Counting pairs by their shells: a lower bound on the ground-state energy of Ag³³⁺

In Ag³³⁺, 14 electrons move around a fixed nucleus of charge Z = 47. In atomic units their nonrelativistic Hamiltonian is H = Σ h_i + Σ 1/r_ij, with h = −½∇² − Z/r and the second sum over the 91 pairs. We bound the ground-state energy E in the continuum, by reducing H to a function of how many electrons are in each hydrogenic shell. Working is shown rounded, but the final bounds have been verified in exact and interval arithmetic. Bounds on E are rounded outwards, and the windows between them come from the printed numbers. Some other working uses unrounded values, so its last digits may not match, and a number printed as zero may only be small.

The shells K, L, M, N, O, … of h have n = 1, 2, 3, 4, 5, …, levels −1104.5/n², and room for 2n² electrons. An electron in the continuum has h ≥ 0, so it does no better than one in a high shell. Without any repulsion the lowest occupation is K²L⁸M⁴, with the energy −1104.5(2 + 8/4 + 4/9) = −4908.9. From above, the hydrogenic state 1s² 2s² 2p⁶ 3s² 3p² ³P adds a repulsion of 599.6. Its orbitals do better with the separate charges 46.6 for 1s, 45 for 2s, 43 for 2p, 42.3 for 3s and 40.3 for 3p, made orthogonal in order of n, and give E ≤ −4337.2.

A constant repulsion for each type of pair
Name a pair's type A by its two shells, and let Π_A project on the antisymmetric pair states of that type. Let r_A be the largest eigenvalue of r₁₂ within A, and c_AB the norm of its block between A and B. If a state has parts a and b of those types, then with any positive weights y, 2|a||b| ≤ (y_B/y_A)|a|² + (y_A/y_B)|b|². So on any chosen set of types, the matrix of r₁₂ is at most Σ d_A Π_A, with d_A = r_A + Σ c_AB y_B/y_A summed over the other chosen types. Bazley's inequality says that 1/r₁₂ is at least the inverse of that matrix. So 1/r₁₂ ≥ Σ Π_A/d_A, and pairs of the other types keep no repulsion. Then E is at least the lowest energy of any occupation of the shells. Electrons beyond the shells of those types do best to fill the next shells in order, so we consider only occupations in which they do. Each type that we add raises the d of the others.

We quote r and c for Z = 1, rounded up, so that a pair's repulsion is Z/d. Roughly, r² is the sum of the two shells' mean square radii, and the root mean square radius of an s orbital is n√((5n² + 1)/2), or 1.73 for K, 6.48 for L, 14.4 for M and 25.5 for N. If only one occupation mattered, with p_A pairs of type A, the best y_A would be proportional to √p_A/d_A. For each try we optimize the weights against all occupations, to two digits and between 0.000001 and 1.

To choose which types to try at each step, we take the four lowest occupations, less any that lie above the lowest by more than 3% of the window between our two bounds. We rank the types that keep no repulsion in them by their total number of pairs divided by √(n⁴ + n′⁴), a rough measure of r for the shells n and n′. We try adding each of the top three, and the top two together, as far as there are that many. We stop when nothing is left to try, or when every try gains under 0.6% of the window (1.2% if it adds two types).

Start
Take the types within the shells up to L.
type | r | c to the types above | y
KK | 2.19 | – | 0.44
KL | 6.27 | 0.64 | 1
LL | 9.71 | 0.25, 0.88 | 0.9
The lowest occupation is K²L⁸M⁴, at −4908.9 + 47(1/4.16 + 16/7.34 + 28/10.81) = −4673.4. Next come K²L⁷M⁵ at −4563.3 and K²L⁶M⁶ at −4448.8. In K²L⁸M⁴ the couplings cost most for KL, whose d is 6.27 + (0.64·0.44 + 0.88·0.9)/1 = 7.34.

Step 1
In K²L⁸M⁴, the pairs that keep no repulsion are 8 KM, 32 LM and 6 MM.

When both of a type's shells are full, each of its pair states is occupied exactly once, so the mean eigenvalue of r₁₂ can replace the largest. That follows from keeping the block of r₁₂ as a matrix and using the convexity of 1/x. The means are 5.55 for KL and 7.72 for LL.

Some couplings are forbidden by the Pauli principle. In K²L⁸M⁴, a pair of type KL can't become LL. A pair's set of types may depend on the other electrons' shells, since those commute with everything that acts on the pair. So we can leave out any type for which they leave no room, and its coupling with it. An outer type then pays nothing for its coupling to a full inner shell, so the weights should fall steeply outwards, until an occupation with an inner hole comes down level with the lowest.
try | r | lowest occupations, within 0.6 | gain
add KM | 13.62 | K²L⁸M⁴ | 8.9
add LM | 16.81 | K²L⁸M⁴ | 50.6
add MM | 23.32 | K²L⁸M⁴ | 6.1
add KM and LM | 13.62 and 16.81 | K²L⁸M⁴ | 57.9
use the means | – | K²L⁸M⁴ | 39.0
drop the forbidden couplings | – | K²L⁸M⁴ | 41.5
Going by the gain for each type added, we add LM. Of the chosen types, it couples most to LL (c = 2.49) and KL (c = 0.42). The weights become 0.43 for KK, 1 for KL, 0.79 for LL and 0.48 for LM. The lowest occupation is K²L⁸M⁴, at −4908.9 + 47(1/4.32 + 16/7.44 + 28/12.47 + 32/21.93) = −4622.9. Next come K²L⁸M³N at −4586.3 and K²L⁸M²N² at −4549.8.

Step 2
In K²L⁸M⁴, the pairs that keep no repulsion are 8 KM and 6 MM.
try | r | lowest occupations, within 0.6 | gain
add KM | 13.62 | K²L⁸M⁴ | 7.4
add MM | 23.32 | K²L⁸M⁴ | 2.5
add KM and MM | 13.62 and 23.32 | K²L⁸M⁴ | 9.8
use the means | – | K²L⁸M⁴ | 32.0
drop the forbidden couplings | – | K²L⁸M⁴ and K²L⁷M⁵ | 80.4
So we drop the forbidden couplings. The weights become 1 for KK, 1 for KL, 0.76 for LL and 0.000001 for LM. The lowest occupation is K²L⁸M⁴, at −4908.9 + 47(1/2.19 + 16/6.27 + 28/9.71 + 32/16.81) = −4542.5. Next come K²L⁷M⁵ at −4542.4 and K²L⁸M³N at −4511.2.

Step 3
In K²L⁸M⁴, the pairs that keep no repulsion are 8 KM and 6 MM.
try | r | lowest occupations, within 0.6 | gain
add KM | 13.62 | K²L⁸M⁴ and K²L⁷M⁵ | 26.9
add MM | 23.32 | K²L⁸M⁴ and K²L⁷M⁵ | 11.9
add KM and MM | 13.62 and 23.32 | K²L⁸M⁴ and K²L⁷M⁵ | 37.9
use the means | – | K²L⁸M⁴ and K²L⁷M⁵ | 46.4
So we use the means. The weights become 1 for KK, 0.026 for KL, 0.000013 for LL and 0.000001 for LM. The lowest occupation is K²L⁸M⁴, at −4908.9 + 47(1/2.19 + 16/5.55 + 28/7.91 + 32/16.81) = −4496.1. Next come K²L⁷M⁵ at −4496.1 and K²L⁸M³N at −4464.8. In K²L⁸M⁴ the couplings cost most for LL, whose d is 7.72 + (2.49·0.000001)/0.000013 = 7.91.

Step 4
In K²L⁸M⁴, the pairs that keep no repulsion are 8 KM and 6 MM.
try | r | lowest occupations, within 0.6 | gain
add KM | 13.62 | K²L⁷M⁵ and K²L⁸M⁴ | 21.8
add MM | 23.32 | K²L⁸M⁴ and K²L⁷M⁵ | 10.1
add KM and MM | 13.62 and 23.32 | K²L⁸M⁴ and K²L⁷M⁵ | 31.5
Going by the gain for each type added, we add KM. Of the chosen types, it couples most to KL (c = 1.82) and LM (c = 0.71). The weights become 1 for KK, 0.0044 for KL, 0.0000065 for LL, 0.00019 for KM and 0.000001 for LM. The lowest occupation is K²L⁷M⁵, at −4755.5 + 47(1/2.19 + 14/6.35 + 21/10.09 + 10/55.77 + 35/32.99) = −4474.4. Next come K²L⁸M⁴ at −4474.3 and K²L⁸M³N at −4449.9.

Step 5
In K²L⁷M⁵, the pairs that keep no repulsion are 10 MM.
try | r | lowest occupations, within 0.6 | gain
add MM | 23.32 | K²L⁸M⁴ and K²L⁷M⁵ | 9.8
So we add MM. Of the chosen types, it couples most to LM (c = 2.76) and LL (c = 1.26). The weights become 1 for KK, 0.014 for KL, 0.000064 for LL, 0.00073 for KM, 0.00001 for LM and 0.000001 for MM. The lowest occupation is K²L⁸M⁴, at −4908.9 + 47(1/2.19 + 16/5.65 + 28/8.13 + 8/13.62 + 32/17.09 + 6/23.32) = −4464.6. Next come K²L⁷M⁵ at −4464.5 and K²L⁸M³N at −4445.9.

The proof
These are the types that we have chosen.
type | r | c to the types above | y
KK | 2.19 | – | 1
KL | 6.27 | 0.64 | 0.014
LL | 9.71 | 0.25, 0.88 | 0.000064
KM | 13.62 | 0.27, 1.82, 0.41 | 0.00073
LM | 16.81 | 0.16, 0.42, 2.49, 0.71 | 0.00001
MM | 23.32 | 0.05, 0.16, 1.26, 0.40, 2.76 | 0.000001
There are finitely many occupations to compare, and K²L⁸M⁴ is the lowest of them all. So −4464.7 ≤ E ≤ −4337.2, a window of 127.5.

Where the repulsion went
The hydrogenic state's repulsion is 599.6. Replacing ⟨1/r₁₂⟩ by 1/⟨r₁₂⟩ in each of its pair states leaves 480.9. Using one distance for each type leaves 456.6. Paying for the couplings leaves 444.3.

A second case, with the same method and notation
In Ag³⁰⁺, 17 electrons move around a fixed nucleus of charge Z = 47. In atomic units their nonrelativistic Hamiltonian is H = Σ h_i + Σ 1/r_ij, with h = −½∇² − Z/r and the second sum over the 136 pairs. We bound the ground-state energy E in the continuum, by reducing H to a function of how many electrons are in each hydrogenic shell.

The shells K, L, M, N, O, … of h have n = 1, 2, 3, 4, 5, …, levels −1104.5/n², and room for 2n² electrons. Without any repulsion the lowest occupation is K²L⁸M⁷, with the energy −1104.5(2 + 8/4 + 7/9) = −5277.1. From above, the hydrogenic state 1s² 2s² 2p⁶ 3s² 3p⁵ ²P° adds a repulsion of 778.9. Its orbitals do better with the separate charges 46.6 for 1s, 44.9 for 2s, 43.1 for 2p, 41.9 for 3s and 39.7 for 3p, made orthogonal in order of n, and give E ≤ −4542.9.

We quote r and c for Z = 1, rounded up, so that a pair's repulsion is Z/d. Roughly, r² is the sum of the two shells' mean square radii, and the root mean square radius of an s orbital is n√((5n² + 1)/2), or 1.73 for K, 6.48 for L, 14.4 for M and 25.5 for N.

Start
Take the types within the shells up to L.
type | r | c to the types above | y
KK | 2.19 | – | 0.44
KL | 6.27 | 0.64 | 1
LL | 9.71 | 0.25, 0.88 | 0.9
The lowest occupation is K²L⁸M⁷, at −5277.1 + 47(1/4.16 + 16/7.34 + 28/10.81) = −5041.6. Next come K²L⁷M⁸ at −4931.4 and K²L⁶M⁹ at −4816.9. In K²L⁸M⁷ the couplings cost most for KL, whose d is 6.27 + (0.64·0.44 + 0.88·0.9)/1 = 7.34.

Step 1
In K²L⁸M⁷, the pairs that keep no repulsion are 14 KM, 56 LM and 21 MM.

When both of a type's shells are full, each of its pair states is occupied exactly once, so the mean eigenvalue of r₁₂ can replace the largest. The means are 5.55 for KL and 7.72 for LL.

Some couplings are forbidden by the Pauli principle. In K²L⁸M⁷, a pair of type KL can't become LL.
try | r | lowest occupations, within 0.8 | gain
add KM | 13.62 | K²L⁸M⁷ | 22.2
add LM | 16.81 | K²L⁸M⁷ | 104.6
add MM | 23.32 | K²L⁸M⁷ | 30.3
add LM and MM | 16.81 and 23.32 | K²L⁸M⁷ | 122.7
use the means | – | K²L⁸M⁷ | 39.0
drop the forbidden couplings | – | K²L⁸M⁷ | 41.5
Going by the gain for each type added, we add LM. Of the chosen types, it couples most to LL (c = 2.49) and KL (c = 0.42). The weights become 0.43 for KK, 1 for KL, 0.74 for LL and 0.69 for LM. The lowest occupation is K²L⁸M⁷, at −5277.1 + 47(1/4.37 + 16/7.49 + 28/13.37 + 56/20.19) = −4937.0. Next come K²L⁸M⁶N at −4901.9 and K²L⁸M⁵N² at −4866.9.

Step 2
In K²L⁸M⁷, the pairs that keep no repulsion are 14 KM and 21 MM.
try | r | lowest occupations, within 0.8 | gain
add KM | 13.62 | K²L⁸M⁷ | 18.7
add MM | 23.32 | K²L⁸M⁷ | 18.1
add KM and MM | 13.62 and 23.32 | K²L⁸M⁷ | 36.3
use the means | – | K²L⁸M⁷ | 29.1
drop the forbidden couplings | – | K²L⁸M⁷ and K²L⁷M⁸ | 90.8
So we drop the forbidden couplings. The weights become 1 for KK, 0.37 for KL, 0.000013 for LL and 0.000001 for LM. The lowest occupation is K²L⁸M⁷, at −5277.1 + 47(1/2.19 + 16/6.27 + 28/9.90 + 56/16.81) = −4846.2. Next come K²L⁷M⁸ at −4846.1 and K²L⁸M⁶N at −4814.9.

Step 3
In K²L⁸M⁷, the pairs that keep no repulsion are 14 KM and 21 MM.
try | r | lowest occupations, within 0.8 | gain
add KM | 13.62 | K²L⁸M⁷ and K²L⁷M⁸ | 43.5
add MM | 23.32 | K²L⁸M⁷ and K²L⁷M⁸ | 38.8
add KM and MM | 13.62 and 23.32 | K²L⁸M⁷ and K²L⁷M⁸ | 80.6
use the means | – | K²L⁸M⁷ and K²L⁷M⁸ | 41.0
Going by the gain for each type added, we add KM. Of the chosen types, it couples most to KL (c = 1.82) and LM (c = 0.71). The weights become 1 for KK, 0.0045 for KL, 0.0000056 for LL, 0.00019 for KM and 0.000001 for LM. The lowest occupation is K²L⁸M⁷, at −5277.1 + 47(1/2.19 + 16/6.35 + 28/10.15 + 14/13.62 + 56/16.81) = −4802.6. Next come K²L⁷M⁸ at −4802.5 and K²L⁸M⁶N at −4778.2.

Step 4
In K²L⁸M⁷, the pairs that keep no repulsion are 21 MM.
try | r | lowest occupations, within 0.8 | gain
add MM | 23.32 | K²L⁸M⁷ and K²L⁷M⁸ | 37.1
use the means | – | K²L⁸M⁷ and K²L⁷M⁸ | 33.9
So we add MM. Of the chosen types, it couples most to LM (c = 2.76) and LL (c = 1.26). The weights become 1 for KK, 0.013 for KL, 0.000044 for LL, 0.0009 for KM, 0.0000098 for LM and 0.000001 for MM. The lowest occupation is K²L⁸M⁷, at −5277.1 + 47(1/2.19 + 16/6.40 + 28/10.29 + 14/13.62 + 56/17.09 + 21/23.32) = −4765.6. Next come K²L⁷M⁸ at −4765.5 and K²L⁸M⁶N at −4752.9.

Step 5
try | r | lowest occupations, within 0.8 | gain
use the means | – | K²L⁷M⁸ and K²L⁸M⁷ | 31.0
So we use the means. The weights become 1 for KK, 0.0066 for KL, 0.000013 for LL, 0.0012 for KM, 0.0000045 for LM and 0.000001 for MM. The lowest occupation is K²L⁷M⁸, at −5123.7 + 47(1/2.19 + 14/6.60 + 21/10.67 + 16/23.63 + 56/24.62 + 28/35.74) = −4734.5. Next come K²L⁸M⁷ at −4734.4 and K²L⁸M⁶N at −4721.3. In K²L⁷M⁸ the couplings cost most for LM, whose d is 16.81 + (2.49·0.000013 + 2.76·0.000001)/0.0000045 = 24.62.

The proof
These are the types that we have chosen.
type | r | c to the types above | y
KK | 2.19 | – | 1
KL | 6.27 | 0.64 | 0.0066
LL | 9.71 | 0.25, 0.88 | 0.000013
KM | 13.62 | 0.27, 1.82, 0.41 | 0.0012
LM | 16.81 | 0.16, 0.42, 2.49, 0.71 | 0.0000045
MM | 23.32 | 0.05, 0.16, 1.26, 0.40, 2.76 | 0.000001
There are finitely many occupations to compare, and K²L⁷M⁸ is the lowest of them all. So −4734.6 ≤ E ≤ −4542.9, a window of 191.7.

Where the repulsion went
The hydrogenic state's repulsion is 778.9. Replacing ⟨1/r₁₂⟩ by 1/⟨r₁₂⟩ in each of its pair states leaves 624.4. Using one distance for each type leaves 574.6. Paying for the couplings leaves 542.7. The occupation K²L⁷M⁸ then lies another 0.1 below K²L⁸M⁷.

A third case, with the same method and notation
In Ag²⁹⁺, 18 electrons move around a fixed nucleus of charge Z = 47. In atomic units their nonrelativistic Hamiltonian is H = Σ h_i + Σ 1/r_ij, with h = −½∇² − Z/r and the second sum over the 153 pairs. We bound the ground-state energy E in the continuum, by reducing H to a function of how many electrons are in each hydrogenic shell.

The shells K, L, M, N, O, … of h have n = 1, 2, 3, 4, 5, …, levels −1104.5/n², and room for 2n² electrons. Without any repulsion the lowest occupation is K²L⁸M⁸, with the energy −1104.5(2 + 8/4 + 8/9) = −5399.8. From above, the hydrogenic state 1s² 2s² 2p⁶ 3s² 3p⁶ ¹S adds a repulsion of 845.1. Its orbitals do better with the separate charges 46.6 for 1s, 44.9 for 2s, 43.2 for 2p, 41.7 for 3s and 39.5 for 3p, made orthogonal in order of n, and give E ≤ −4606.3.

Start
Take the types within the shells up to L.
type | r | c to the types above | y
KK | 2.19 | – | 0.44
KL | 6.27 | 0.64 | 1
LL | 9.71 | 0.25, 0.88 | 0.9
The lowest occupation is K²L⁸M⁸, at −5399.8 + 47(1/4.16 + 16/7.34 + 28/10.81) = −5164.3. Next come K²L⁷M⁹ at −5054.2 and K²L⁶M¹⁰ at −4939.6. In K²L⁸M⁸ the couplings cost most for KL, whose d is 6.27 + (0.64·0.44 + 0.88·0.9)/1 = 7.34.

Step 1
In K²L⁸M⁸, the pairs that keep no repulsion are 16 KM, 64 LM and 28 MM.

When both of a type's shells are full, each of its pair states is occupied exactly once, so the mean eigenvalue of r₁₂ can replace the largest. The means are 5.55 for KL and 7.72 for LL.

Some couplings are forbidden by the Pauli principle. In K²L⁸M⁸, a pair of type KL can't become LL.
try | r | lowest occupations, within 0.8 | gain
add KM | 13.62 | K²L⁸M⁸ | 27.0
add LM | 16.81 | K²L⁸M⁸ | 123.4
add MM | 23.32 | K²L⁸M⁸ | 42.5
add LM and MM | 16.81 and 23.32 | K²L⁸M⁸ | 150.0
use the means | – | K²L⁸M⁸ | 39.0
drop the forbidden couplings | – | K²L⁸M⁸ | 41.5
Going by the gain for each type added, we add LM. Of the chosen types, it couples most to LL (c = 2.49) and KL (c = 0.42). The weights become 0.43 for KK, 1 for KL, 0.73 for LL and 0.76 for LM. The lowest occupation is K²L⁸M⁸, at −5399.8 + 47(1/4.39 + 16/7.51 + 28/13.66 + 64/19.84) = −5040.9. Next come K²L⁸M⁷N at −5006.2 and K²L⁸M⁶N² at −4971.4.

Step 2
In K²L⁸M⁸, the pairs that keep no repulsion are 16 KM and 28 MM.
try | r | lowest occupations, within 0.8 | gain
add KM | 13.62 | K²L⁸M⁸ | 22.9
add MM | 23.32 | K²L⁸M⁸ | 26.6
add KM and MM | 13.62 and 23.32 | K²L⁸M⁸ | 48.8
use the means | – | K²L⁸M⁸ | 28.3
drop the forbidden couplings | – | K²L⁸M⁸ and K²L⁷M⁹ | 93.4
So we drop the forbidden couplings. The weights become 1 for KK, 0.017 for KL, 0.0000094 for LL and 0.000001 for LM. The lowest occupation is K²L⁸M⁸, at −5399.8 + 47(1/2.19 + 16/6.27 + 28/9.97 + 64/16.81) = −4947.5. Next come K²L⁷M⁹ at −4947.5 and K²L⁸M⁷N at −4916.2. In K²L⁸M⁸ the couplings cost most for LL, whose d is 9.71 + (2.49·0.000001)/0.0000094 = 9.97.

Step 3
In K²L⁸M⁸, the pairs that keep no repulsion are 16 KM and 28 MM.
try | r | lowest occupations, within 0.8 | gain
add KM | 13.62 | K²L⁷M⁹ and K²L⁸M⁸ | 49.0
add MM | 23.32 | K²L⁷M⁹ and K²L⁸M⁸ | 51.2
add KM and MM | 13.62 and 23.32 | K²L⁸M⁸ and K²L⁷M⁹ | 98.2
use the means | – | K²L⁷M⁹ and K²L⁸M⁸ | 39.2
Going by the gain for each type added, we add MM. Of the chosen types, it couples most to LM (c = 2.76) and LL (c = 1.26). The weights become 1 for KK, 0.013 for KL, 0.000065 for LL, 0.000012 for LM and 0.000001 for MM. The lowest occupation is K²L⁷M⁹, at −5246.4 + 47(1/2.20 + 14/6.27 + 21/10.19 + 63/30.53 + 36/56.44) = −4896.3. Next come K²L⁸M⁸ at −4896.3 and K²L⁸M⁷N at −4878.8.

Step 4
In K²L⁷M⁹, the pairs that keep no repulsion are 18 KM.
try | r | lowest occupations, within 0.8 | gain
add KM | 13.62 | K²L⁸M⁸ and K²L⁷M⁹ | 46.9
use the means | – | K²L⁷M⁹ and K²L⁸M⁸ | 35.0
So we add KM. Of the chosen types, it couples most to KL (c = 1.82) and LM (c = 0.71). The weights become 1 for KK, 0.0098 for KL, 0.000026 for LL, 0.001 for KM, 0.0000073 for LM and 0.000001 for MM. The lowest occupation is K²L⁸M⁸, at −5399.8 + 47(1/2.19 + 16/6.46 + 28/10.46 + 16/13.62 + 64/17.19 + 28/23.32) = −4849.3. Next come K²L⁷M⁹ at −4849.3 and K²L⁸M⁷N at −4838.5.

Step 5
try | r | lowest occupations, within 0.8 | gain
use the means | – | K²L⁷M⁹ and K²L⁸M⁸ | 28.4
So we use the means. The weights become 1 for KK, 0.0054 for KL, 0.0000088 for LL, 0.0011 for KM, 0.0000038 for LM and 0.000001 for MM. The lowest occupation is K²L⁷M⁹, at −5246.4 + 47(1/2.19 + 14/6.64 + 21/10.93 + 18/22.56 + 63/23.30 + 36/33.81) = −4821.0. Next come K²L⁸M⁸ at −4820.9 and K²L⁸M⁷N at −4809.7. In K²L⁷M⁹ the couplings cost most for LM, whose d is 16.81 + (2.49·0.0000088 + 2.76·0.000001)/0.0000038 = 23.30.

The proof
These are the types that we have chosen.
type | r | c to the types above | y
KK | 2.19 | – | 1
KL | 6.27 | 0.64 | 0.0054
LL | 9.71 | 0.25, 0.88 | 0.0000088
KM | 13.62 | 0.27, 1.82, 0.41 | 0.0011
LM | 16.81 | 0.16, 0.42, 2.49, 0.71 | 0.0000038
MM | 23.32 | 0.05, 0.16, 1.26, 0.40, 2.76 | 0.000001
There are finitely many occupations to compare, and K²L⁷M⁹ is the lowest of them all. So −4821.0 ≤ E ≤ −4606.3, a window of 214.7.

Where the repulsion went
The hydrogenic state's repulsion is 845.1. Replacing ⟨1/r₁₂⟩ by 1/⟨r₁₂⟩ in each of its pair states leaves 677.5. Using one distance for each type leaves 618.0. Paying for the couplings leaves 578.9.

A fourth case, with the same method and notation
In Ag²⁴⁺, 23 electrons move around a fixed nucleus of charge Z = 47. In atomic units their nonrelativistic Hamiltonian is H = Σ h_i + Σ 1/r_ij, with h = −½∇² − Z/r and the second sum over the 253 pairs. We bound the ground-state energy E in the continuum, by reducing H to a function of how many electrons are in each hydrogenic shell.

The shells K, L, M, N, O, … of h have n = 1, 2, 3, 4, 5, …, levels −1104.5/n², and room for 2n² electrons. Without any repulsion the lowest occupation is K²L⁸M¹³, with the energy −1104.5(2 + 8/4 + 13/9) = −6013. From above, the hydrogenic state 1s² 2s² 2p⁶ 3s² 3p⁶ 3d⁵ ⁶S adds a repulsion of 1264. Its orbitals do better with the separate charges 46.6 for 1s, 44.8 for 2s, 43 for 2p, 40.9 for 3s, 38.3 for 3p and 34.4 for 3d, made orthogonal in order of n, and give E ≤ −4857.

Start
Take the types within the shells up to L.
type | r | c to the types above | y
KK | 2.19 | – | 0.44
KL | 6.27 | 0.64 | 1
LL | 9.71 | 0.25, 0.88 | 0.9
The lowest occupation is K²L⁸M¹³, at −6013 + 47(1/4.16 + 16/7.34 + 28/10.81) = −5778. Next come K²L⁷M¹⁴ at −5668 and K²L⁶M¹⁵ at −5553. In K²L⁸M¹³ the couplings cost most for KL, whose d is 6.27 + (0.64·0.44 + 0.88·0.9)/1 = 7.34.

Step 1
In K²L⁸M¹³, the pairs that keep no repulsion are 26 KM, 104 LM and 78 MM.

When both of a type's shells are full, each of its pair states is occupied exactly once, so the mean eigenvalue of r₁₂ can replace the largest. The means are 5.55 for KL and 7.72 for LL.

Some couplings are forbidden by the Pauli principle. In K²L⁸M¹³, a pair of type KL can't become LL.
try | r | lowest occupations, within 1 | gain
add KM | 13.62 | K²L⁸M¹³ | 53
add LM | 16.81 | K²L⁸M¹³ | 221
add MM | 23.32 | K²L⁸M¹³ | 134
add LM and MM | 16.81 and 23.32 | K²L⁸M¹³ | 316
use the means | – | K²L⁸M¹³ | 39
drop the forbidden couplings | – | K²L⁸M¹³ | 41
Going by the gain for each type added, we add LM. Of the chosen types, it couples most to LL (c = 2.49) and KL (c = 0.42). The weights become 0.41 for KK, 0.97 for KL, 0.65 for LL and 0.99 for LM. The lowest occupation is K²L⁸M¹³, at −6013 + 47(1/4.49 + 16/7.56 + 28/14.97 + 104/18.92) = −5557. Next come K²L⁸M¹²N at −5523 and K²L⁸M¹¹N² at −5490.

Step 2
In K²L⁸M¹³, the pairs that keep no repulsion are 26 KM and 78 MM.
try | r | lowest occupations, within 1 | gain
add KM | 13.62 | K²L⁸M¹³ | 45
add MM | 23.32 | K²L⁸M¹³ | 95
add KM and MM | 13.62 and 23.32 | K²L⁸M¹³ | 139
use the means | – | K²L⁸M¹³ | 25
drop the forbidden couplings | – | K²L⁸M¹³ and K²L⁷M¹⁴ | 102
Going by the gain for each type added, we drop the forbidden couplings. The weights become 1 for KK, 0.037 for KL, 0.0000033 for LL and 0.000001 for LM. The lowest occupation is K²L⁸M¹³, at −6013 + 47(1/2.19 + 16/6.27 + 28/10.46 + 104/16.81) = −5455. Next come K²L⁷M¹⁴ at −5455 and K²L⁸M¹²N at −5424. In K²L⁸M¹³ the couplings cost most for LL, whose d is 9.71 + (2.49·0.000001)/0.0000033 = 10.46.

Step 3
In K²L⁸M¹³, the pairs that keep no repulsion are 26 KM and 78 MM.
try | r | lowest occupations, within 1 | gain
add KM | 13.62 | K²L⁸M¹³ and K²L⁷M¹⁴ | 77
add MM | 23.32 | K²L⁸M¹³ and K²L⁷M¹⁴ | 139
add KM and MM | 13.62 and 23.32 | K²L⁷M¹⁴ and K²L⁸M¹³ | 212
use the means | – | K²L⁷M¹⁴ and K²L⁸M¹³ | 31
Going by the gain for each type added, we add MM. Of the chosen types, it couples most to LM (c = 2.76) and LL (c = 1.26). The weights become 1 for KK, 0.026 for KL, 0.0000082 for LL, 0.0000038 for LM and 0.000001 for MM. The lowest occupation is K²L⁸M¹³, at −6013 + 47(1/2.19 + 16/6.27 + 28/11.02 + 104/17.54 + 78/23.32) = −5317. Next come K²L⁷M¹⁴ at −5317 and K²L⁸M¹²N at −5309.

Step 4
In K²L⁸M¹³, the pairs that keep no repulsion are 26 KM.
try | r | lowest occupations, within 1 | gain
add KM | 13.62 | K²L⁷M¹⁴ and K²L⁸M¹³ | 73
add LN | 26.99 | K²L⁸M¹³ and K²L⁷M¹⁴ | −1
add MN | 33.43 | K²L⁸M¹³ and K²L⁷M¹⁴ | −1
add KM and MN | 13.62 and 33.43 | K²L⁸M¹³ and K²L⁷M¹⁴ | 72
use the means | – | K²L⁷M¹⁴ and K²L⁸M¹³ | 23
A negative gain comes only from our limits on the weights, since a new type with y → 0 would cost nothing. Going by the gain for each type added, we add KM. Of the chosen types, it couples most to KL (c = 1.82) and LM (c = 0.71). The weights become 1 for KK, 0.0044 for KL, 0.0000051 for LL, 0.0013 for KM, 0.0000032 for LM and 0.000001 for MM. The lowest occupation is K²L⁷M¹⁴, at −5860 + 47(1/2.19 + 14/6.81 + 21/11.52 + 28/19.78 + 98/21.64 + 91/32.15) = −5244. Next come K²L⁸M¹³ at −5244 and K²L⁸M¹²N at −5242.

Step 5
In K²L⁸M¹²N, the pairs that keep no repulsion are 2 KN, 8 LN and 12 MN.
try | r | lowest occupations, within 1 | gain
add KN | 24.07 | K²L⁸M¹³ and K²L⁷M¹⁴ | 0
add LN | 26.99 | K²L⁸M¹³ and K²L⁷M¹⁴ | 0
add MN | 33.43 | K²L⁸M¹³ and K²L⁷M¹⁴ | −1
add LN and MN | 26.99 and 33.43 | K²L⁸M¹³ and K²L⁷M¹⁴ | −1
use the means | – | K²L⁷M¹⁴ and K²L⁸M¹³ | 17
So we use the means. The weights become 1 for KK, 0.003 for KL, 0.0000027 for LL, 0.0013 for KM, 0.0000022 for LM and 0.000001 for MM. The lowest occupation is K²L⁷M¹⁴, at −5860 + 47(1/2.19 + 14/7.06 + 21/12.21 + 28/17.82 + 98/21.12 + 91/29.39) = −5227. Next come K²L⁸M¹³ at −5227 and K²L⁸M¹²N at −5225. In K²L⁷M¹⁴ the couplings cost most for LM, whose d is 16.81 + (2.49·0.0000027 + 2.76·0.000001)/0.0000022 = 21.12.

Step 6
In K²L⁸M¹²N, the pairs that keep no repulsion are 2 KN, 8 LN and 12 MN.
try | r | lowest occupations, within 1 | gain
add KN | 24.07 | K²L⁸M¹³ and K²L⁷M¹⁴ | 0
add LN | 26.99 | K²L⁸M¹³ and K²L⁷M¹⁴ | −1
add MN | 33.43 | K²L⁷M¹⁴ and K²L⁸M¹³ | −1
add LN and MN | 26.99 and 33.43 | K²L⁸M¹³ and K²L⁷M¹⁴ | −1
Nothing here helps, so we stop.

The proof
These are the types that we have chosen.
type | r | c to the types above | y
KK | 2.19 | – | 1
KL | 6.27 | 0.64 | 0.003
LL | 9.71 | 0.25, 0.88 | 0.0000027
KM | 13.62 | 0.27, 1.82, 0.41 | 0.0013
LM | 16.81 | 0.16, 0.42, 2.49, 0.71 | 0.0000022
MM | 23.32 | 0.05, 0.16, 1.26, 0.40, 2.76 | 0.000001
There are finitely many occupations to compare, and K²L⁷M¹⁴ is the lowest of them all. So −5228 ≤ E ≤ −4857, a window of 371.

Where the repulsion went
The hydrogenic state's repulsion is 1264. Replacing ⟨1/r₁₂⟩ by 1/⟨r₁₂⟩ in each of its pair states leaves 1026. Using one distance for each type leaves 865. Paying for the couplings leaves 786.